Ground-state bootstrap of a chain of double wells

On the whole of ℝ⁴, with ħ = 1, H = ½(p_x² + p_y² + p_z² + p_w²) + V and
  V = −(x² + y² + z² + w²) + (x⁴ + y⁴ + z⁴ + w⁴) + 3(x²y² + y²z² + z²w²).
Bound the ground energy E₀ on both sides.

Bounds, including derived ones, are rounded outwards (lower ones down, upper ones up). Widths, growth factors and percentages come from the printed numbers, and keep two significant digits.

Expanded, V = x⁴ + 3x²y² + y⁴ + 3y²z² + z⁴ + 3z²w² + w⁴ − x² − y² − z² − w². The ground state is invariant under w → −w, z → −z, y → −y, x → −x and (x, y, z, w) → (w, z, y, x). The partial derivatives of V are
  V_x = 4x³ + 6xy² − 2x
  V_y = 6x²y + 4y³ + 6yz² − 2y
  V_z = 6y²z + 4z³ + 6zw² − 2z
  V_w = 6z²w + 4w³ − 2w
Stationarity, ⟨[H, O]⟩ = 0, gives
  O = xp_x: ⟨p_x²⟩ = 4⟨x⁴⟩ + 6⟨x²y²⟩ − 2⟨x²⟩
  O = yp_y: ⟨p_y²⟩ = 6⟨x²y²⟩ + 4⟨y⁴⟩ + 6⟨y²z²⟩ − 2⟨y²⟩
So E₀ = ⟨ε⟩, with ε = 3x⁴ + 9x²y² + 3y⁴ + 9y²z² + 3z⁴ + 9z²w² + 3w⁴ − 2x² − 2y² − 2z² − 2w².

Every state has ⟨O†O⟩ ≥ 0, and the ground state also has ⟨O†[H, O]⟩ ≥ 0, as O cannot lower its energy. For O = ∂_x + W, with a polynomial W, these are ⟨P⟩ ≥ 0 and ⟨N⟩ ≥ 0, where
  P = xV_x + W² − W_x, N = ½V_xx − 2WV_x + 0.5|∇W|², and likewise in the other variables.

From below:
  O = ∂_x + 1.2x: P₁ = 4x⁴ + 6x²y² − 0.56x² − 1.2
  O = ∂_y + 1.2y: P₂ = 6x²y² + 4y⁴ + 6y²z² − 0.56y² − 1.2
  O = ∂_z + 1.2z: P₃ = 6y²z² + 4z⁴ + 6z²w² − 0.56z² − 1.2
  O = ∂_w + 1.2w: P₄ = 6z²w² + 4w⁴ − 0.56w² − 1.2
  ε − 0.5P₁ − 0.5P₂ − 0.5P₃ − 0.5P₄ = x⁴ + 3x²y² + y⁴ + 3y²z² + z⁴ + 3z²w² + w⁴ − 1.72x² − 1.72y² − 1.72z² − 1.72w² + 2.4
This equals 0.87 + 1.04x²y² + 2.96y²z² + 1.04z²w² + vᵀGv, where the positive pivots of G's Gaussian elimination show that it is a sum of squares:
  v = (w², z², y², x², 1), G = [1, 0.98, 0, 0, −0.86; 0.98, 1, 0.02, 0, −0.86; 0, 0.02, 1, 0.98, −0.86; 0, 0, 0.98, 1, −0.86; −0.86, −0.86, −0.86, −0.86, 1.53], pivots ≈ 1.0, 0.040, 0.99, 0.030, 0.041
Hence E₀ ≥ 0.87.

From above:
  O = ∂_x + 2.9x: N₅ = −23.2x⁴ − 34.8x²y² + 17.6x² + 3y² + 3.205
  O = ∂_y + 3.5y: N₆ = −42x²y² − 28y⁴ − 42y²z² + 3x² + 20y² + 3z² + 5.125
  O = ∂_z + 3.5z: N₇ = −42y²z² − 28z⁴ − 42z²w² + 3y² + 20z² + 3w² + 5.125
  O = ∂_w + 2.9w: N₈ = −34.8z²w² − 23.2w⁴ + 3z² + 17.6w² + 3.205
  −ε − 0.15N₅ − 0.13N₆ − 0.13N₇ − 0.15N₈ = 0.48x⁴ + 1.68x²y² + 0.64y⁴ + 1.92y²z² + 0.64z⁴ + 1.68z²w² + 0.48w⁴ − 1.03x² − 1.44y² − 1.44z² − 1.03w² − 2.294
This equals −3.7 + 0.773x²y² + 1.51y²z² + 0.773z²w² + vᵀGv:
  v = (w², z², y², x², 1), G = [0.48, 0.4535, 0, 0, −0.515; 0.4535, 0.64, 0.205, 0, −0.72; 0, 0.205, 0.64, 0.4535, −0.72; 0, 0, 0.4535, 0.48, −0.515; −0.515, −0.72, −0.72, −0.515, 1.406], pivots ≈ 0.48, 0.21, 0.44, 0.014, 0.039
Hence E₀ ≤ 3.7.

Give weight 1 to x, y, z and w and weight 2 to each momentum. Both conditions, for all O up to a total weight, and stationarity, for products of two such O, form a semidefinite program in the moments. Its least and greatest ⟨H⟩ bound E₀, and its duals are checked exactly. The width between the bounds is relative to the zero-point energy, E₀ − min V ≈ 2.69.

constraints | free moments | lower | upper | width | seconds
⟨V⟩ with position moments only | 8 | −0.5001 | none | — | 0.04
weight 2, without ⟨O†[H, O]⟩ ≥ 0 | 8 | 0.92 | none | — | 0.08
weight 2 (19 operators) | 8 | 0.92 | 3.65 | 1.0 | 0.1
weight 3 (55 operators) | 22 | 2.173 | 2.38 | 0.077 | 0.3
weight 4 (140 operators) | 51 | 2.18981 | 2.1944 | 0.0017 | 0.9
weight 5 (316 operators) | 109 | 2.1900051 | 2.190025 | 7.4×10⁻⁶ | 6
weight 6 (660 operators) | 216 | 2.19000799 | 2.19000815 | 5.9×10⁻⁸ | 60

Trial states give E₀ ≤ 2.234 (Hartree product) and E₀ ≤ 2.19000809 (15 oscillator states a variable). The bootstrap's upper bound passes the first at weight 4.

With constraints left out at weight 4, each bound's distance from the opposite end of the best interval, [2.19000799, 2.19000809], grows by the factor in brackets:

restriction | lower | upper
momenta appear in no product | 2.156 (×170) | 3.44 (×280)
no O above weight 2 mixes variables | 2.125 (×330) | 2.55 (×82)
⟨O†O⟩ only without momenta | 1.36 (×4200) | 2.62 (×98)
⟨O†[H, O]⟩ ≥ 0 only to weight 3, stationarity kept | 2.173 (×86) | 2.38 (×43)
no O of weight 4 acts on y or z | 2.179 (×56) | 2.34 (×34)

The same constraints bound other means. The further columns are uncertified.

mean of | certified at weight 4 | a loose optimum at weight 2, without ⟨O†[H, O]⟩ ≥ 0 | Hartree product state
x² | [0.3101, 0.3128] | 0.4239 | 0.31
y² | [0.2568, 0.2584] | 0.42 | 0.25
x²y² | [0.0693, 0.0705] | 0 within 10⁻⁴ | 0.076
y²w² | [0.0804, 0.0824] | 0.36 | 0.076
x⁴ | [0.2591, 0.2612] | 0.3594 | 0.25
p_x² | [0.8365, 0.8388] | 0.59 | 0.84

The loose optimum has ⟨x⁴⟩/⟨x²⟩² = 2.00, while the true ratio is in [2.648, 2.717]. O = x − 0.08x³ − 0.1xy² + 0.01xz² has zero mean, ⟨O[H, O]⟩ ≤ 0.4137 and ⟨O²⟩ ≥ 0.2594, so E₁ − E₀ ≤ 1.595 (diagonalization gives 1.578). A Gaussian with variances 0.29, 0.25, 0.25 and 0.29 gives E₀ ≤ 2.2842, above the best upper bound by 3.5% of the zero-point energy.